Sum-rule bounds on the polarizability of fluoroacetylene

Fluoroacetylene, HCCF, is linear, in the order H–C–C′–F along z. It has C–H = 1.07 Å, C–C′ = 1.20 Å and C′–F = 1.28 Å. Ĥ is the Coulomb Hamiltonian of 10 electrons (12 more are frozen) in 10 orbitals: 1π⁴ 7σ² 2π⁴ of Hartree–Fock (RHF) in aug-cc-pVDZ, and the 5 virtual combinations spanning their coupled response to an electric field along x. Its rounded integrals define a finite-basis problem, not the continuum one. Energies are in Eh, with totals counted from E(RHF) = −175.665 Eh. The Fock levels are 1π −0.760 (88% on F), 7σ −0.721 (54% on C), 2π −0.418 (52% on C), v₁ 0.209, v₂ 0.271, v₃ 0.422, v₄ 0.539 and v₅ 1.014. Percentages are uncertified weights of orbitals on atoms and, below, of vectors in excitations i → a of the RHF determinant (only the largest are listed).

ψ is the lowest of 4936 ¹A₁ states (in C₂v). An excited state n, at ω above it, has strength s = |⟨n|X|ψ⟩|², where X sums the electrons' coordinates. Bound α_xx = 2Σs/ω in atomic units, from the sums m_k = Σsωᵏ, which are expectation values in ψ, and a sharp floor under ω. Bounds are rounded outwards. Widths are taken from the printed bounds; other table entries, intermediate steps and diagnostics use unrounded values.

X takes ψ into 4836 excited ¹B₁ states, as 35% 2π → v₁, 18% 2π → v₃ and 15% 7σ → v₂. The lowest (98% 2π → v₁) has ω ≥ Δ = 0.380. Both ψ and Δ come from an untimed diagonalization, and are then verified. The sums are m₀ = 5.29805, m₁ = 3.80264, m₂ = 3.18448 and m₃ = 3.06588. Putting every ω at Δ gives Unsöld's α_xx ≤ 2m₀/Δ = 10.596/0.380 ≈ 27.9. The mean is a₁ = m₁/m₀ = 0.71774, so by convexity α_xx ≥ 10.596/0.71774 ≈ 14.7. With the variance b₁² = m₂/m₀ − a₁² ≈ 0.08591, the worst case is a 2×2 matrix with elements a₁, b₁ and a* that has one level at Δ. That needs a* = 0.380 + 0.08591/(0.71774 − 0.380) ≈ 0.6344, so α_xx ≤ 10.596/(0.71774 − 0.08591/0.6344) ≈ 18.2. From m₃ the true element is a₂ ≈ 0.9965, and 10.596/(0.71774 − 0.08591/0.9965) ≈ 16.77 is a lower bound again. In general the sums through m_2k fix k Lanczos steps, and α_xx = 2m₀/(a₁ − b₁²/(a₂ − b₂²/…)). As the derivatives of 1/ω alternate in sign, this is too low when cut off after a_k (Gauss), and too high when closed by the a* that puts a pole at Δ (Radau):
k | a_k | b_k | a* | α_xx ≥ | ≤ | width/middle
1 | 0.7177 | 0.2931 | 0.6344 | 14.7 | 18.2 | 21%
2 | 0.9965 | 0.3897 | 0.7995 | 16.77 | 17.34 | 3.3%
3 | 1.216 | 0.9057 | 2.350 | 17.11 | 17.29 | 1.0%
4 | 3.278 | 1.089 | 1.659 | 17.219 | 17.262 | 0.25%
5 | 2.506 | 1.160 | 1.968 | 17.243 | 17.257 | 0.081%
6 | 3.167 | 1.865 | 3.282 | 17.2504 | 17.2554 | 0.029%

The 6 steps take 130 ms. At k = 2, Gauss puts the rounded strengths 3.787 at 0.533 and 1.512 at 1.182, and Radau 1.525 at 0.380, 3.148 at 0.749 and 0.625 at 1.385. The uncertified spectrum's main lines are 1.31 at 0.380 (98% 2π → v₁), 0.712 at 0.574 (94% 2π → v₃) and 1.67 at 0.712 (47% 2π → v₄). Radau's pole at Δ gives 46% of its bound, and the real level 40% of α_xx. The upper side has 15% of the unrounded slack. The oscillator strengths sum to 2m₁ = 7.61, against 10 active electrons.

For comparison, coupled Hartree–Fock with all electrons and all of aug-cc-pVDZ gives α_xx = 18.1 (uncertified). At a frequency ν < 0.380, 2/ω becomes 1/(ω − ν) + 1/(ω + ν). At k = 6, the ν² coefficient of α_xx lies in [67.68, 68.14], and α_xx(ν) in:
ν | k = 1 | k = 2 | k = 6
0.11 | [15.1, 19.4] | [17.43, 18.27] | [18.127, 18.140]
0.23 | [16.4, 25.5] | [20.1, 22.9] | [22.35, 22.47]
0.34 | [19.0, 67.2] | [26.7, 51.8] | [43.8, 48.3]